Entropy of a lattice gas with plaquette interactions

Each site of the infinite square lattice is empty (0) or occupied (1). Every 2×2 block has Boltzmann weight 1 with no particle, one particle, just an adjacent pair or just a diagonal pair; and is otherwise forbidden. Bound κ = lim Z^(1/N), where Z sums these weights on a rectangle of N sites with free boundaries. The entropy per site is ln κ.

Bounds are rounded outwards (lower ones down, upper ones up). Gaps and percentages come from the printed numbers.

Let λₙ and μₙ be the growth factors of Z per row on an open strip and on a cylinder, with rows of n sites. Building Z column by column instead uses a matrix S that is symmetric, because the weights are mirror symmetric. Rayleigh's principle for S, with half of a strip as trial vector, gives κ^(n−m) ≥ λₙ/λₘ for odd m < n, and tr Sⁿ gives κⁿ ≤ μₙ for even n (Calkin–Wilf).

Each growth factor is the top eigenvalue of a transfer matrix T. Rows equivalent under spatial symmetry form one class, as do those joined by a slash, which continue alike. Entry (i, j) sums the weights of all rows of class j that can follow one of class i. Rows that are forbidden, or that nothing can follow, are left out.

Strip of 1, on 0, 1: T = [1 1; 1 1], so λ₁ = 2.
Strip of 2, on 00, 01, 11: T = [1 2 1; 1 2 0; 1 0 0] has the characteristic factor x³ − 3x² − x + 2, so λ₂ ≈ 3.1149. Closing it changes nothing, so μ₂ = λ₂.
Strip of 3, on 000, 001, 010/101, 011, 111: T = [1 2 2 2 1; 1 2 2 1 0; 1 2 2 0 0; 1 1 0 0 0; 1 0 0 0 0] maps (48, 43, 40, 17, 9) to (257, 231, 214, 91, 48), so 48/9 ≤ λ₃ ≤ 231/43. Numerically, λ₃ ≈ 5.3593.
Cylinder of 3, on 000, 001, 011, 111: T = [1 3 3 1; 1 3 1 0; 1 1 0 0; 1 0 0 0] has the characteristic factor x³ − 3x² − 8x − 1, so μ₃ ≈ 4.7344.
Strip of 4, on 0000, 0001, 0010, 0011, 0101, 0110, 0111, 1001, 1011, 1111: T = [1 2 2 2 2 1 2 1 2 1; 1 2 2 1 2 1 1 1 1 0; 1 2 2 1 2 0 0 1 1 0; 1 1 1 1 0 0 0 0 0 0; 1 2 2 0 2 0 0 1 0 0; 1 2 0 0 0 0 0 1 0 0; 1 1 0 0 0 0 0 0 0 0; 1 2 2 0 2 1 0 1 0 0; 1 1 1 0 0 0 0 0 0 0; 1 0 0 0 0 0 0 0 0 0] maps (53, 47, 44, 18, 40, 21, 11, 42, 16, 6) to (474, 423, 391, 162, 357, 189, 100, 378, 144, 53), so 53/6 ≤ λ₄ ≤ 100/11. Numerically, λ₄ ≈ 8.9544.
Cylinder of 4, on 0000, 0001, 0011, 0101, 0111, 1111: T = [1 4 4 2 4 1; 1 4 2 2 1 0; 1 2 1 0 0 0; 1 4 0 2 0 0; 1 1 0 0 0 0; 1 0 0 0 0 0] maps (49, 40, 18, 34, 11, 6) to (399, 324, 147, 277, 89, 49), so 89/11 ≤ μ₄ ≤ 49/6. Numerically, μ₄ ≈ 8.1230.
Cylinder of 6, on 000000, 000001, 000011, 000101, 000111, 001001, 001011, 001111, 010101, 010111, 011011, 011111, 111111: T = [1 6 6 6 6 3 12 6 2 6 3 6 1; 1 6 4 6 3 3 8 2 2 3 1 1 0; 1 4 3 2 2 1 2 1 0 0 0 0 0; 1 6 2 6 1 3 4 0 2 1 0 0 0; 1 3 2 1 1 0 0 0 0 0 0 0 0; 1 6 2 6 0 3 4 0 2 0 1 0 0; 1 4 1 2 0 1 1 0 0 0 0 0 0; 1 2 1 0 0 0 0 0 0 0 0 0 0; 1 6 0 6 0 3 0 0 2 0 0 0 0; 1 3 0 1 0 0 0 0 0 0 0 0 0; 1 2 0 0 0 1 0 0 0 0 0 0 0; 1 1 0 0 0 0 0 0 0 0 0 0 0; 1 0 0 0 0 0 0 0 0 0 0 0 0] maps (253, 205, 94, 169, 56, 166, 76, 33, 143, 45, 36, 20, 11) to (5800, 4690, 2156, 3874, 1281, 3809, 1747, 757, 3281, 1037, 829, 458, 253), so 1281/56 ≤ μ₆ ≤ 1037/45. Numerically, μ₆ ≈ 22.920.

Each eigenvalue lies between a Rayleigh quotient and the largest ratio (Tv)ᵢ/vᵢ of a positive vector (Collatz–Wielandt), and what follows uses those enclosures unrounded, or the exact values. The table skips some odd n, takes the best m, and gives the least gap so far in ln κ over the entropy, Δ ≈ 0.522 per site.
n | m | κ ≥ | κ ≤ | gap/Δ | time
2 | 1 | 1.5574 | 1.7650 | 24% | <0.01 s
3 | 1 | 1.6369 | – | 14% | <0.01 s
4 | 3 | 1.6708 | 1.6883 | 2.0% | <0.01 s
5 | 3 | 1.6800 | – | 0.94% | <0.01 s
6 | 5 | 1.6837 | 1.6854 | 0.19% | <0.01 s
8 | 7 | 1.68507 | 1.68525 | 0.020% | <0.01 s
10 | 9 | 1.685215 | 1.685234 | 0.0022% | 0.01 s
12 | 11 | 1.6852311 | 1.6852331 | 0.00023% | 0.03 s
14 | 13 | 1.68523282 | 1.68523304 | 2.5×10⁻⁵% | 0.2 s
16 | 15 | 1.685233002 | 1.685233025 | 2.6×10⁻⁶% | 0.6 s

Parity matters here: λ₃/λ₂ = 1.721 exceeds κ and μ₃^(1/3) = 1.6791 is below κ. In ln κ, the row n = 4 lies 1.6% of Δ below the best lower bound and 0.35% above the best upper one, whereas the naive λ₄^(1/4) = 1.730 lies 5.0% above the upper.

Altogether 0.521903834 ≤ ln κ ≤ 0.521903849. Averaging each interaction independently, like Pauling, gives κ ≈ 2 × 11/16 = 1.3750, whose logarithm lies 39% of Δ below the lower bound.